Local energies of the spin-(1, ½) Ising comb with a field along x

Each cell n ∈ ℤ has spins aₙ and bₙ of lengths 1 and ½ (ħ = 1), and

H = Σₙ [−aᶻₙaᶻₙ₊₁ − 0.5 aᶻₙbᶻₙ − 0.75 (aˣₙ + bˣₙ)].

Bound the ground-state energy per cell, e, by Barta's inequality with Jastrow functions.

Bounds are rounded outwards (lower ones down, upper ones and ⟨H⟩ up). Gaps come from the printed bounds.

No off-diagonal element in the z basis is positive. The ground state is then nonnegative, so for any ψ > 0, e is an average of the local energy Hψ/ψ per cell over configurations, and at least its minimum. For spins of length s and z component m, put ψ = φ Π √binomial(2s, s + m). A step from m to m ± 1 then contributes s ∓ m in place of a square root. A pattern lists the sites in the order a₁, b₁, a₂, … and repeats. In patterns, +, 0 and − are m = 1, 0 and −1.

For φ = 1 the local energy is −2.375 on +↑, −1.875 on +↓, −1.125 on 0↑ and −2.125 on +↑+↓, and a search of all patterns finds nothing lower than −2.375.

For φ = Πₙ u^((aᶻₙ)²), lowering aᶻₙ multiplies φ by u^(−2aᶻₙ + 1); lowering bᶻₙ, by 1 (with the values before the move).

pattern | local energy | at u = 2
+↑ | −1.625 − 0.75u⁻¹ | −2.0000
+↓ | −1.125 − 0.75u⁻¹ | −1.5000
0↑ | −0.375 − 0.75u | −1.8750
+↑+↓ | −1.375 − 0.75u⁻¹ | −1.7500

Each piece of the local energy depends on at most three consecutive spins, so a configuration is a path through overlapping words, and the lowest is a cycle. The table shows a few, including the lowest from a search of them all, the pattern +↑, so e ≥ −2.

For φ = Πₙ u^((aᶻₙ)²) v^(2 (aᶻₙbᶻₙ + bᶻₙaᶻₙ₊₁)), lowering aᶻₙ multiplies φ by u^(−2aᶻₙ + 1) v^(−2bᶻₙ₋₁ − 2bᶻₙ); lowering bᶻₙ, by v^(−2aᶻₙ − 2aᶻₙ₊₁).

pattern | local energy | at u = 15/8, v = 10/9
+↑ | −1.25 − 0.75u⁻¹v⁻² − 0.375v⁻⁴ | −1.82004
+↓ | −0.75 − 0.75u⁻¹v² − 0.375v⁴ | −1.8154
0↑ | −0.375 − 0.375(uv⁻² + uv²) | −1.8126
+↑+↓ | −1 − 0.75u⁻¹ − 0.1875(v⁻⁴ + v⁴) | −1.8088

With words of three spins, the search finds no cycle below the pattern +↑, so e ≥ −1.8201.

For φ = Πₙ u^((aᶻₙ)²) v^(2 (aᶻₙbᶻₙ + bᶻₙaᶻₙ₊₁)) w^(aᶻₙaᶻₙ₊₁), lowering aᶻₙ multiplies φ by u^(−2aᶻₙ + 1) v^(−2bᶻₙ₋₁ − 2bᶻₙ) w^(−aᶻₙ₋₁ − aᶻₙ₊₁); lowering bᶻₙ, by v^(−2aᶻₙ − 2aᶻₙ₊₁).

pattern | local energy | at u = 23/15, v = 25/22, w = 19/12
+↑ | −1.25 − 0.75u⁻¹v⁻²w⁻² − 0.375v⁻⁴ | −1.6260
+↓ | −0.75 − 0.75u⁻¹v²w⁻² − 0.375v⁴ | −1.6273
0↑ | −0.375 − 0.375(uv⁻² + uv²) | −1.5628
+↑+↓ | −1 − 0.75u⁻¹w⁻² − 0.1875(v⁻⁴ + v⁴) | −1.6202
+↑0↑ | −0.125 − 0.375(u⁻¹v⁻² + v⁻²) − 0.1875(uv⁻²w⁻² + uv²w²) | −1.6243
+↑0↑+↓ | −1/3 − 0.5u⁻¹w⁻¹ − 0.25v⁻² − 0.125(v⁴ + uv⁻²w⁻² + uv²w²) | −1.6210

With words of five spins, the search finds no cycle below the pattern +↓, so e ≥ −1.6273.

A matrix-product state of bond dimension 8 gives e ≤ −1.58439. Each row below optimizes one factor for every product of z components of its type and of even degree. Distances count places in the order above. The factors printed above were simplified, so a row of the same type can do better. A gap is the distance to −1.58439 as a fraction of |e| ≈ 1.58439.

products | factors | e ≥ | gap | some lowest patterns | ⟨H⟩ in ψ | time
one site | 1 | −1.977 | 25% | +↑, 0↑ | −0.951 | 0.01 s
pairs, distance ≤ 1 | 3 | −1.818 | 15% | +↑, +↓, 0↑ | −1.037 | 0.01 s
pairs, distance ≤ 2 | 5 | −1.624 | 2.5% | +↑, +↓, +↑+↓ | −1.428 | 0.02 s
pairs, distance ≤ 3 | 7 | −1.624 | 2.5% | +↑, +↓, +↑+↓ | −1.433 | 0.03 s
pairs, distance ≤ 4 | 9 | −1.618 | 2.1% | +↑, +↓, +↑+↑+↓ | −1.480 | 0.1 s
pairs, distance ≤ 5 | 11 | −1.618 | 2.1% | +↑, +↓, +↑+↑+↓ | not computed | 0.4 s
degree ≤ 4, distance ≤ 2 | 9 | −1.602 | 1.1% | +↑, +↓, 0↓ | −1.482 | 0.04 s
degree ≤ 4, distance ≤ 3 | 19 | −1.601 | 1.0% | +↑, +↓, 0↓ | −1.493 | 0.2 s

So local energies and that state give −1.601 ≤ e ≤ −1.58439. The lower bound comes from the optimized factors of the row “degree ≤ 4, distance ≤ 3”, by a separate certificate that is not printed. For comparison, locally translation-invariant density matrices on five spins give e ≥ −1.5867 (0.2 s), a gap of 0.00231, which is 7.2 times narrower than the 0.01661 of local energies. Altogether, with those density matrices, −1.5867 ≤ e ≤ −1.58439.